Lehmann's bounds on two ¹Σ⁺ levels of FN¹⁴⁺ at R = 0.25 bohr

Two electrons move in the continuum around fixed nuclei: F and N are a distance R apart, where R = 0.25. In atomic units Ĥ = h₁ + h₂ + 1/r₁₂, with h = −∇²/2 − 9/r_F − 7/r_N. Energies omit the nuclear repulsion, 63/0.25 = 252. The point group is C∞v, of whose rotations about the z axis only multiples of 45° are used to sort the states. In the sector ¹Σ⁺ (totally symmetric), the levels are E₀ ≤ E₁ ≤ …, with each multiplet counted once. Enclose the lowest few together.

Energy bounds are rounded outwards (lower ones and ρ down, upper ones up), and certified gaps are rounded up. The height above E₀ and its percentage come from the printed bounds.

The states of h below −10.5 are counted by the eigenvalues above 1 of its Birman–Schwinger kernel. Expanding that in 1300 Sturmians, with a bound on the rest, shows that eigenvalue number 15 is at most 0.916, so there are only 14: 6×σ + 3×π + δ. Gaussian orbitals |i⟩ approximate those, and 3×σ + 2×π more allow for correlation. Bounds on their residuals prove h ≥ Σ eᵢ|i⟩⟨i| − 10.5(1 − P), where P projects on all 21. These are the main ones used below, with their radius about the centre of charge, their mean inverse distance from each kind of centre (which shows where they sit) and their e:

orbital | √⟨r²⟩ | ⟨1/r_F⟩ | ⟨1/r_N⟩ | e
1σ | 0.189 | 8.26 | 5.62 | −71.923
2σ | 0.279 | 5.22 | 6.36 | −42.130
3σ | 0.553 | 2.70 | 2.31 | −23.296
4σ | 0.74 | 1.97 | 2.16 | −16.252
5σ | 0.65 | 2.00 | 2.02 | −15.078
6σ | 1.1 | 1.35 | 1.22 | −11.437

Without repulsion a configuration has its bare energy, the sum of its e. A state with an electron outside P is only known to lie above −71.923 − 10.5 = −82.423, a ceiling on every bound from these orbitals. Bazley's projection restores part of the repulsion: by Cauchy–Schwarz, 1/r₁₂ is at least the operator that is (Q r₁₂ Q)⁻¹ on a set Q of configurations and 0 elsewhere, so that replacement lowers every level.

Alone in Q, a configuration is lifted by 1/⟨r₁₂⟩, which is less than its true ⟨1/r₁₂⟩, while the others stay at their bare energies. The lowest few are:

sector | configuration | bare | ⟨r₁₂⟩ | bare + 1/⟨r₁₂⟩ | ⟨1/r₁₂⟩
¹Σ⁺ | (1σ)² | −71.923 − 71.923 = −143.846 | 0.2391 | −139.66 | 5.56
¹Σ⁺ | 1σ 2σ | −71.923 − 42.130 = −114.053 | 0.2620 | −110.24 | 5.30
¹Σ⁺ | 1σ 3σ | −71.923 − 23.296 = −95.219 | 0.5341 | −93.35 | 2.58
¹Σ⁺ | 1σ 4σ | −71.923 − 16.252 = −88.175 | 0.7183 | −86.78 | 1.91
¹Σ⁺ | 1σ 5σ | −71.923 − 15.078 = −87.001 | 0.6289 | −85.41 | 2.00
¹Σ⁺ | (2σ)² | −42.130 − 42.130 = −84.260 | 0.3445 | −81.36 | 4.11
¹Σ⁺ | 1σ 6σ | −71.923 − 11.437 = −83.360 | 1.057 | −82.41 | 1.31

That projection supplies a ρ ≤ Eₙ. Take the lowest n Ritz functions ψ of K correlated Gaussians, with upper bounds λ and residuals r = (Ĥ − λ)ψ. If their matrix of (Ĥ − x)(Ĥ − ρ) has k negative eigenvalues, then at least k levels lie between x and ρ, so Eₙ₋ₖ > x. That is Lehmann's bound. Even with half its kinetic energy, h is certified to stay above −113. So with T the electrons' kinetic energy and any s > 0, Ĥ + c ≥ (T + s)/2 for c = 226 + s/2. Dividing the product by Ĥ + c gives a weighted bound, in which (ρ + c)μ takes the place of ‖r‖² when x is near λ, for a certified μ ≥ 2⟨r|(T + s)⁻¹|r⟩. For comparison, "one by one" estimates the gap from applying that to single functions from the top down, each taking as its ρ the better of the result for the level above and Bazley's bound on it.

¹Σ⁺ has 9·10/2 (σ⊗σ) + 5·6/2 (π⊗π) + 1·2/2 (δ⊗δ) = 61 configurations. With Q made from the lowest orbitals:

orbitals | size of Q | E₀ ≥ | E₁ ≥ | E₂ ≥
1 | 1 | −139.665 | −114.053 | −95.219
2 | 3 | −139.514 | −110.180 | −95.219
4 | 4 | −139.483 | −110.179 | −95.219
5 | 7 | −139.378 | −110.173 | −93.254
7 | 16 | −139.352 | −110.018 | −93.236
14 | 28 | −139.312 | −110.007 | −93.149
17 | 39 | −139.237 | −109.624 | −93.125
21 | 61 | −138.843 | −109.372 | −92.849

Take n = 2, ρ = −92.85, s = 50 and c = 251. In brackets is each Ritz value's gap to its weighted lower bound, with both rounded outwards:

K | λ₀ | λ₁ | seconds
8 | −137.532 (6.821) | −107.607 (21.939) | 0.2
16 | −138.232 (1.481) | −108.624 (5.463) | 0.4
32 | −138.371 (0.277) | −108.841 (1.048) | 0.9
64 | −138.399 (0.032) | −108.885 (0.128) | 2.3
128 | −138.4023 (0.0028) | −108.890 (0.011) | 6.8
256 | −138.40265 (0.00029) | −108.8906 (0.0015) | 24

At K = 256, the certified gaps compare with the estimates from the matrix's diagonal alone:

level | ‖r‖²/(ρ − λ) | unweighted gap | μ(ρ + c)/(ρ − λ) | weighted gap | one by one
E₀ | 41.7/45.55265 ≈ 0.92 | 0.92 | 7.94×10⁻⁵·158.15/45.55265 ≈ 0.00028 | 0.00029 | 0.00038
E₁ | 40.0/16.0406 ≈ 2.5 | 2.5 | 0.000149·158.15/16.0406 ≈ 0.0015 | 0.0015 | 0.0015

level | leading configurations (uncertified) | best enclosure | height above E₀
E₀ | (1σ)² over 99% | [−138.40294, −138.40265] | —
E₁ | 1σ 2σ over 99% | [−108.8921, −108.8906] | [29.51055, 29.51234] (±0.0030%)